A one-dimensional cluster A₂B₂C with contact forces

The real line holds two bosons A of mass 1, two bosons B of mass 2 and one particle C of mass 3. H = Σpᵢ²/2mᵢ + Σgᵢⱼδ(xᵢ − xⱼ) over ten pairs (ħ = 1), where g(AA) = 2, g(AB) = −3, g(AC) = −3, g(BB) = −1 and g(BC) = −1. Is A₂B₂C stable, and where is the bottom E of its spectrum?

Decimal bounds, including those on the margin of stability, are rounded outwards (lower ones down, upper ones up). Percentages come from the printed bounds.

A pair of reduced mass μ has the cusp exp(−κ|x|), with κ = −μg: κ(AA) = −2 × 1/2 = −1, κ(AB) = 3 × 2/3 = 2, κ(AC) = 3 × 3/4 = 9/4, κ(BB) = 1 × 1 = 1 and κ(BC) = 1 × 6/5 = 6/5. So AB is bound at −½ × 2 × 3 = −3, AC is bound at −½ × 9/4 × 3 = −27/8, B₂ is bound at −½ × 1 × 1 = −1/2 and BC is bound at −½ × 6/5 × 1 = −3/5.

Hall–Post: the internal kinetic energy is the sum of the pairs' relative ones with weights (mᵢ + mⱼ)/9, and each weight divides that pair's energy. Dropping the AA repulsion leaves E ≥ −4 × 3/(1/3) − 2 × (27/8)/(4/9) − (1/2)/(4/9) − 2 × (3/5)/(5/9) = −21789/400 = −54.4725.

Barta: E is at least the least Hψ/ψ of any positive ψ. The product ψ of the ten cusps cancels every δ, and decays in each gap at the rate a = Σκ of the pairs spanning it. With vᵢ = −∂ᵢ ln ψ/mᵢ, the 16 orderings up to reflection have
ordering | a | v | Hψ/ψ = −Σ½mv² | probability
AABBC | 21/4, 25/2, 107/10, 69/10 | −21/4, −29/4, 9/10, 19/10, 23/10 | −20967/400 | 0.0351
AABCB | 21/4, 25/2, 107/10, 31/5 | −21/4, −29/4, 9/10, 3/2, 31/10 | −21543/400 | 0.0390
AACBB | 21/4, 25/2, 52/5, 31/5 | −21/4, −29/4, 7/10, 21/10, 31/10 | −21927/400 | 0.0401
ABABC | 21/4, 149/20, 107/10, 69/10 | −21/4, −11/10, −13/4, 19/10, 23/10 | −12727/400 | 0.0588
ABACB | 21/4, 149/20, 107/10, 31/5 | −21/4, −11/10, −13/4, 3/2, 31/10 | −13303/400 | 0.0654
ABBAC | 21/4, 149/20, 153/20, 69/10 | −21/4, −11/10, −1/10, 3/4, 23/10 | −9287/400 | 0.0823
ABBCA | 21/4, 149/20, 153/20, 21/4 | −21/4, −11/10, −1/10, 4/5, 21/4 | −11897/400 | 0.1081
ABCAB | 21/4, 149/20, 149/20, 31/5 | −21/4, −11/10, 0, 5/4, 31/10 | −10153/400 | 0.0940
ABCBA | 21/4, 149/20, 149/20, 21/4 | −21/4, −11/10, 0, 11/10, 21/4 | −11993/400 | 0.0555
ACABB | 21/4, 153/20, 52/5, 31/5 | −21/4, −4/5, −11/4, 21/10, 31/10 | −13017/400 | 0.0656
ACBAB | 21/4, 153/20, 149/20, 31/5 | −21/4, −4/5, 1/10, 5/4, 31/10 | −10057/400 | 0.0915
BAABC | 31/5, 149/20, 107/10, 69/10 | −31/10, −5/4, −13/4, 19/10, 23/10 | −10887/400 | 0.0498
BAACB | 31/5, 149/20, 107/10, 31/5 | −31/10, −5/4, −13/4, 3/2, 31/10 | −11463/400 | 0.0554
BABAC | 31/5, 149/20, 153/20, 69/10 | −31/10, −5/4, −1/10, 3/4, 23/10 | −7447/400 | 0.0697
BACAB | 31/5, 149/20, 149/20, 31/5 | −31/10, −5/4, 0, 5/4, 31/10 | −8313/400 | 0.0398
BBAAC | 31/5, 52/5, 153/20, 69/10 | −31/10, −21/10, 11/4, 3/4, 23/10 | −10407/400 | 0.0499
The least value, in AACBB, proves E ≥ −21927/400 = −54.8175. The probabilities go as 1/Πa, halved for ABCBA and BACAB with no separate mirror image, and averaging with their unrounded values gives E ≤ −30.1624.

The v need not be a gradient. Squaring ∂ᵢ + mᵢvᵢ proves E ≥ −max Σ½mv² whenever the separation speeds of two neighbours, before and after their exchange, add up to at least −2g: −4 for AA, 6 for AB, 6 for AC, 2 for BB and 2 for BC. The optimum rounds to this, with v reversed and negated in mirror images.
ordering | v | Σ½mv²
AABBC | −3.73, −5.73, 0.36, 1.36, 2.01 | 31.41225
AABCB | −3.68, −5.68, 0.42, 1.16, 2.51 | 31.3973
AACBB | −3.61, −5.61, 0.31, 1.57, 2.57 | 31.46605
ABABC | −5.07, −1.98, −2.07, 1.88, 2.44 | 31.3801
ABACB | −5.01, −1.93, −2.03, 1.6, 3.04 | 31.417
ABBAC | −5.4, −1.67, −0.67, 1.38, 2.9 | 31.385
ABBCA | −5.44, −1.11, −0.11, 0.86, 5.34 | 31.4082
ABCAB | −5.25, −1.48, −0.36, 2.01, 3.63 | 31.363
ABCBA | −5.41, −1.03, 0, 1.03, 5.41 | 31.3899
ACABB | −4.86, −1.51, −1.43, 2.21, 3.21 | 31.4406
ACBAB | −5.17, −1.21, −0.33, 2.03, 3.7 | 31.41995
BAABC | −3.77, −0.86, −2.86, 1.91, 2.47 | 31.47195
BAACB | −3.71, −0.79, −2.79, 1.63, 3.07 | 31.37845
BABAC | −3.96, −1.69, −0.24, 0.99, 3.03 | 31.42865
BACAB | −3.81, −1.58, 0, 1.58, 3.81 | 31.5286
BBAAC | −3.3, −2.3, 2.25, 0.25, 2.9 | 31.3575
In ABBCA, for instance, AB has 4.33 + 1.67 = 6 with BABCA, BB has 2 × 1 = 2, BC has 0.97 + 1.03 = 2 with ABCBA and CA has 4.48 + 1.52 = 6 with ABBAC. Hence E ≥ −31.5286.

For an upper bound, let the rate in a gap depend freely on the two groups that it separates: a = 5.1 for A–AB₂C, 6.6 for B–A₂BC, 7.6 for C–A₂B₂, 11 for A₂–B₂C, 8.2 for AB–ABC, 8.5 for AC–AB₂, 10.5 for B₂–A₂C and 10.7 for BC–A₂B.
ordering | probability, rounded to sum to 1 | v | Σ½mv² | contacts Σga
AABBC | 0.0444 | −5.1, −5.9, 0.15, 1.55, 38/15 | 42.46 | 10.2 − 33 − 10.7 − 7.6 = −41.1
AABCB | 0.0511 | −5.1, −5.9, 0.15, 41/30, 3.3 | 44.12 | 10.2 − 33 − 10.7 − 6.6 = −40.1
AACBB | 0.0521 | −5.1, −5.9, 1/6, 1.95, 3.3 | 45.14 | 10.2 − 33 − 10.5 − 6.6 = −39.9
ABABC | 0.0595 | −5.1, −1.55, −2.5, 1.55, 38/15 | 30.56 | −15.3 − 24.6 − 32.1 − 7.6 = −79.6
ABACB | 0.0685 | −5.1, −1.55, −2.5, 41/30, 3.3 | 32.22 | −15.3 − 24.6 − 32.1 − 6.6 = −78.6
ABBAC | 0.0749 | −5.1, −1.55, −0.15, 0.9, 38/15 | 25.46 | −15.3 − 8.2 − 25.5 − 22.8 = −71.8
ABBCA | 0.1117 | −5.1, −1.55, −0.15, 17/15, 5.1 | 30.36 | −15.3 − 8.2 − 8.5 − 15.3 = −47.3
ABCAB | 0.0895 | −5.1, −1.55, 0, 1.6, 3.3 | 27.58 | −15.3 − 8.2 − 24.6 − 19.8 = −67.9
ABCBA | 0.0579 | −5.1, −1.55, 0, 1.55, 5.1 | 30.82 | −15.3 − 8.2 − 8.2 − 15.3 = −47
ACABB | 0.0674 | −5.1, −17/15, −2, 1.95, 3.3 | 31.62 | −15.3 − 25.5 − 31.5 − 6.6 = −78.9
ACBAB | 0.0863 | −5.1, −17/15, 0.15, 1.6, 3.3 | 27.12 | −15.3 − 8.5 − 24.6 − 19.8 = −68.2
BAABC | 0.0460 | −3.3, −1.6, −2.5, 1.55, 38/15 | 27.32 | −19.8 + 16.4 − 32.1 − 7.6 = −43.1
BAACB | 0.0530 | −3.3, −1.6, −2.5, 41/30, 3.3 | 28.99 | −19.8 + 16.4 − 32.1 − 6.6 = −42.1
BABAC | 0.0579 | −3.3, −1.6, −0.15, 0.9, 38/15 | 22.22 | −19.8 − 24.6 − 25.5 − 22.8 = −92.7
BACAB | 0.0346 | −3.3, −1.6, 0, 1.6, 3.3 | 24.34 | −19.8 − 24.6 − 24.6 − 19.8 = −88.8
BBAAC | 0.0452 | −3.3, −1.95, 2, 0.9, 38/15 | 26.72 | −6.6 − 31.5 + 17 − 22.8 = −43.9
The unrounded entries give E ≤ −30.7057, and sums of 3, 8 and 24 such functions, with identical particles told apart and then symmetrized, give −30.7858, −30.9151 and −30.9720 (2.0 s).

Against E ≤ −30.9720, relative gaps are 76% for Hall–Post, 77% for Barta and 1.4% for the unrounded v, whose bound is −31.4111 (20 ms). Dropping the AA repulsion lowers that to −35.647. Uncertified, the optimum's multipliers (and the trial state) give probability 0.108 (0.105) to ABBCA, 0.085 (0.090) to ABCAB and 0.080 (0.085) to ACBAB, the trial state's three likeliest orderings, while ⟨δ⟩ is 1.82 (1.89) for AA, 3.09 (3.04) for AB, 3.31 (3.25) for AC, 2.98 (3.06) for BB and 3.23 (3.33) for BC.

The same bound on the fragments gives thresholds of at least −17.8188 for A + AB₂C, at least −15.7791 for B + A₂BC, at least −14.6190 for C + A₂B₂, at least −12.1863 for AB + ABC, at least −11.7912 for AC + AB₂, at least −5.8394 for B₂ + A₂C, at least −5.4890 for BC + A₂B and at least −2.2663 for A₂ + B₂C. So A₂B₂C is stable, by at least 13.1532, or about 42% of |E|.